Lehmann's bounds on three ³B₂ levels of He₂H₂⁴⁺ (R × 5R/4 rectangle, R = 1.5 bohr)

Two electrons move in the continuum around fixed nuclei: He(1), He(2), H(1) and H(2) go round a rectangle, whose side He(1)–He(2) is R and whose side He(2)–H(1) is 5R/4, where R = 1.5. In atomic units Ĥ = h₁ + h₂ + 1/r₁₂, with h = −∇²/2 − 2/r_He(1) − 2/r_He(2) − 1/r_H(1) − 1/r_H(2). Energies omit the nuclear repulsion, 1/1.5 + 4/1.5 + 2·2/1.875 + 2·2/2.401 ≈ 7.133. The point group is C2v, with He(1) at (0, −0.75, −0.63), He(2) at (0, 0.75, −0.63), H(1) at (0, 0.75, 1.25) and H(2) at (0, −0.75, 1.25). In the sector ³B₂ (transforming like y), the levels are E₀ ≤ E₁ ≤ …, with each multiplet counted once. Enclose the lowest few together.

Energy bounds are rounded outwards (lower ones and ρ down, upper ones up), and certified gaps are rounded up. Heights above E₀ and their percentages come from the printed bounds.

The states of h below −0.88 are counted by the eigenvalues above 1 of its Birman–Schwinger kernel. Expanding that in 2024 Sturmians, with a bound on the rest, shows that eigenvalue number 29 is at most 0.967, so there are only 28: 12×a₁ + 7×b₂ + 6×b₁ + 3×a₂. Gaussian orbitals |i⟩ approximate those, and 2×b₁ + 3×b₂ + 5×a₁ + a₂ more allow for correlation. Bounds on their residuals prove h ≥ Σ eᵢ|i⟩⟨i| − 0.88(1 − P), where P projects on all 39. These are the main ones used below, with their radius about the centre of charge, their mean inverse distance from each kind of centre (which shows where they sit) and their e:

orbital | √⟨r²⟩ | ⟨1/r_He(1)⟩ | ⟨1/r_H(1)⟩ | e
1a₁ | 1.11 | 1.36 | 0.51 | −4.637
1b₂ | 1.29 | 1.42 | 0.49 | −3.761
2a₁ | 1.53 | 0.62 | 1.00 | −3.121
2b₂ | 1.9 | 0.56 | 0.89 | −2.268
3a₁ | 2.2 | 0.62 | 0.48 | −2.096
3b₂ | 2.8 | 0.52 | 0.35 | −1.614
4b₂ | 2.7 | 0.46 | 0.48 | −1.271
5b₂ | 3.7 | 0.33 | 0.40 | −1.177

Without repulsion a configuration has its bare energy, the sum of its e. A state with an electron outside P is only known to lie above −4.637 − 0.88 = −5.517, a ceiling on every bound from these orbitals. Bazley's projection restores part of the repulsion: by Cauchy–Schwarz, 1/r₁₂ is at least the operator that is (Q r₁₂ Q)⁻¹ on a set Q of configurations and 0 elsewhere, so that replacement lowers every level.

Alone in Q, a configuration is lifted by 1/⟨r₁₂⟩, which is less than its true ⟨1/r₁₂⟩, while the others stay at their bare energies. The lowest few are:

sector | configuration | bare | ⟨r₁₂⟩ | bare + 1/⟨r₁₂⟩ | ⟨1/r₁₂⟩
³B₂ | 1a₁ 1b₂ | −4.637 − 3.761 = −8.398 | 1.732 | −7.82 | 0.650
³B₂ | 1a₁ 2b₂ | −4.637 − 2.268 = −6.905 | 2.260 | −6.46 | 0.508
³B₂ | 1b₂ 2a₁ | −3.761 − 3.121 = −6.882 | 2.090 | −6.40 | 0.544
³B₂ | 1a₁ 3b₂ | −4.637 − 1.614 = −6.251 | 2.686 | −5.88 | 0.444
³B₂ | 1a₁ 4b₂ | −4.637 − 1.271 = −5.908 | 2.757 | −5.55 | 0.433
³B₂ | 1b₂ 3a₁ | −3.761 − 2.096 = −5.857 | 2.221 | −5.41 | 0.551
³B₂ | 1a₁ 5b₂ | −4.637 − 1.177 = −5.814 | 3.851 | −5.55 | 0.311

That projection supplies a ρ ≤ Eₙ. Take the lowest n Ritz functions ψ of K correlated Gaussians, with upper bounds λ and residuals r = (Ĥ − λ)ψ. If their matrix of (Ĥ − x)(Ĥ − ρ) has k negative eigenvalues, then at least k levels lie between x and ρ, so Eₙ₋ₖ > x. That is Lehmann's bound. Even with half its kinetic energy, h is certified to stay above −7.1. So with T the electrons' kinetic energy and any s > 0, Ĥ + c ≥ (T + s)/2 for c = 14.2 + s/2. Dividing the product by Ĥ + c gives a weighted bound, in which (ρ + c)μ takes the place of ‖r‖² when x is near λ, for a certified μ ≥ 2⟨r|(T + s)⁻¹|r⟩. For comparison, "one by one" estimates the gap from applying that to single functions from the top down, each taking as its ρ the better of the result for the level above and Bazley's bound on it.

³B₂ has 17·10 (a₁⊗b₂) + 8·4 (b₁⊗a₂) = 202 configurations. With Q made from the lowest orbitals:

orbitals | size of Q | E₀ ≥ | E₁ ≥ | E₂ ≥ | E₃ ≥
2 | 1 | −7.821 | −6.905 | −6.882 | −6.251
3 | 2 | −7.820 | −6.905 | −6.403 | −6.251
6 | 6 | −7.814 | −6.468 | −6.381 | −6.251
9 | 10 | −7.803 | −6.467 | −6.375 | −6.251
13 | 21 | −7.799 | −6.465 | −6.368 | −5.908
28 | 102 | −7.793 | −6.454 | −6.360 | −5.860
33 | 147 | −7.784 | −6.443 | −6.354 | −5.857
39 | 202 | −7.773 | −6.440 | −6.345 | −5.844

Take n = 3, ρ = −5.844, s = 5 and c = 16.7. In brackets is each Ritz value's gap to its weighted lower bound, with both rounded outwards:

K | λ₀ | λ₁ | λ₂ | seconds
6 | −7.669 (2.410) | −6.274 (3.288) | −6.185 (2.380) | 0.4
12 | −7.726 (0.344) | −6.373 (1.382) | −6.279 (1.381) | 0.8
24 | −7.754 (0.087) | −6.413 (0.488) | −6.317 (0.557) | 1.8
48 | −7.760 (0.021) | −6.427 (0.133) | −6.331 (0.149) | 4.5
96 | −7.7622 (0.0036) | −6.4308 (0.0231) | −6.334 (0.029) | 15
192 | −7.76242 (0.00053) | −6.4313 (0.0038) | −6.3347 (0.0040) | 55

At K = 192, the certified gaps compare with the estimates from the matrix's diagonal alone:

level | ‖r‖²/(ρ − λ) | unweighted gap | μ(ρ + c)/(ρ − λ) | weighted gap | one by one
E₀ | 0.333/1.91842 ≈ 0.17 | 0.18 | 9.26×10⁻⁵·10.856/1.91842 ≈ 0.00052 | 0.00053 | 0.00072
E₁ | 0.365/0.5873 ≈ 0.62 | 0.76 | 0.000199·10.856/0.5873 ≈ 0.0037 | 0.0038 | 0.022
E₂ | 0.405/0.4907 ≈ 0.83 | 0.70 | 0.000174·10.856/0.4907 ≈ 0.0038 | 0.0040 | 0.0038

level | leading configurations (uncertified) | best enclosure | height above E₀
E₀ | 1a₁ 1b₂ 99% | [−7.76295, −7.76242] | —
E₁ | 1a₁ 2b₂ 79%, 1b₂ 2a₁ 19% | [−6.4351, −6.4313] | [1.32732, 1.33165] (±0.16%)
E₂ | 1b₂ 2a₁ 79%, 1a₁ 2b₂ 19% | [−6.3387, −6.3347] | [1.42372, 1.42825] (±0.16%)